(s + p)⊗t₁ᵤ pseudo-Jahn–Teller model: lowest level of a sector

A level |s⟩ (σz = −1) and three degenerate levels |i⟩ (σz = +1) are mixed by three degenerate vibrations aᵢ. Their number of quanta, N = Σaᵢ†aᵢ, has no cut-off, and in units of one quantum
H = N + σz + 0.6Σᵢ(|s⟩⟨i| + |i⟩⟨s|)(aᵢ + aᵢ†).
Enclose the lowest energy E among the states that H connects to |s⟩ with no quanta.

Bounds, which may include a small safety margin, are rounded outwards (lower ones down, upper ones up). Gaps and misses come from the printed numbers.

Rotations and reflections leave one state for each N: (Σaᵢ†²)ʲ on the starting state for N = 2j, and Σaᵢ†|i⟩⟨s| on that for N = 2j+1. Raising an |s⟩ state gives Σaᵢaᵢ† = N + 3 as the squared norm, and lowering it gives N. In this chain d(n) = ⟨n|H|n⟩ and β(n) = ⟨n−1|H|n⟩², counting sites from 0.
d(2j) = 2j − 1, β(2j) = 0.36(2j).
d(2j+1) = (2j+1) + 1 = 2j + 2, β(2j+1) = 0.36(2j+3).
Thus d = −1, 2, 1, 4, 3, 6, 5, 8, … and β = 0, 1.08, 0.72, 1.8, 1.44, 2.52, 2.16, 3.24, ….

For any weight q > 0, a link can lower the energy by at most qψ(n)² + (β/q)ψ(n−1)², by a completed square. So H ≥ diag R, with R(n) = d(n) − q(n) − β(n+1)/q(n+1) and q(0) = 0. The weights q(2j) = 2j and q(2j+1) = 2j+3 give
R(2j) = 2j − 1 − 2j − 0.36 = −1.36,
R(2j+1) = 2j + 2 − (2j+3) − 0.36 = −1.36.
So R = −1.36, −1.36, −1.36, −1.36, −1.36, … and E ≥ R(0) = −1.36.

Now keep sites 0 to 4 exact. For the tail, q(2j) = 0.9(2j) and q(2j+1) = 0.9(2j+3) give
R(2j) = 2j − 1 − 0.9(2j) − 0.4 = 0.2j − 1.4,
R(2j+1) = 2j + 2 − 0.9(2j+3) − 0.4 = 0.2j − 1.1.
Beyond site 4, R(n) ≥ R(6) = −0.8 ≥ x = −1.361, so there the pivots of H − x, eliminated inwards by p(n) = d(n) − x − β(n+1)/p(n+1), are at least q(n). From q(5) = 6.3, rounding down:
p(4): 4.361 − 2.52/6.3 → 3.961
p(3): 5.361 − 1.44/3.961 → 4.997
p(2): 2.361 − 1.8/4.997 → 2
p(1): 3.361 − 0.72/2 → 3.001
p(0): 0.361 − 1.08/3.001 → 0.001
All are positive, so E ≥ −1.361. The state ψ = (20, −7, 3, −1) has Σψ² = 459 and Σdψ² = −400 + 98 + 9 + 4 = −289, and the links subtract 2(140√1.08 + 21√0.72 + 3√1.8) ≥ 334.67, so ⟨H⟩ ≤ (−289 − 334.67)/459 ≤ −1.358.

The coupling lowers the level by S = d(0) − E ≈ 0.360. Each row is a separate certificate, whose pivots keep more digits than the worked ones.
last site kept | lower (pivots) | upper (chain cut there) | gap/S | time
1 | −1.365 | −1.324 | 0.11 | 3 ms
2 | −1.3608 | −1.3542 | 0.018 | 3 ms
3 | −1.36006 | −1.35954 | 0.0014 | 4 ms
4 | −1.360005 | −1.359959 | 1.3e-4 | 3 ms
6 | −1.36000002 | −1.35999987 | 4.2e-7 | 3 ms
7 | −1.3600000007 | −1.3599999947 | 1.7e-8 | 4 ms

The first bound, −1.36, already lies in the last enclosure, so the pivots gained nothing. Uncertified, ⟨N⟩ ≈ 0.147 and ⟨σz⟩ ≈ −0.787.

Second-order perturbation theory about site 0 gives −1 − 1.08/3 ≈ −1.36000000, which lies inside the enclosure. Fourth order adds (1.08/3²)(1.08/3 − 0.72/2) ≈ 0, and the sum, −1.36000000, lies inside the enclosure.

With the couplings scaled by λ, new round weights, and the miss and S taken from each row's upper bound:
λ | bound from the least R | E | its miss/S
0.25 | −1.0225 | [−1.0225, −1.0224] | none seen
0.5 | −1.0900 | [−1.0900, −1.0899] | none seen
1.5 | −1.810 | [−1.810, −1.809] | none seen
2 | −2.44 | [−2.44, −2.43] | none seen
3 | −4.24 | [−4.24, −4.23] | none seen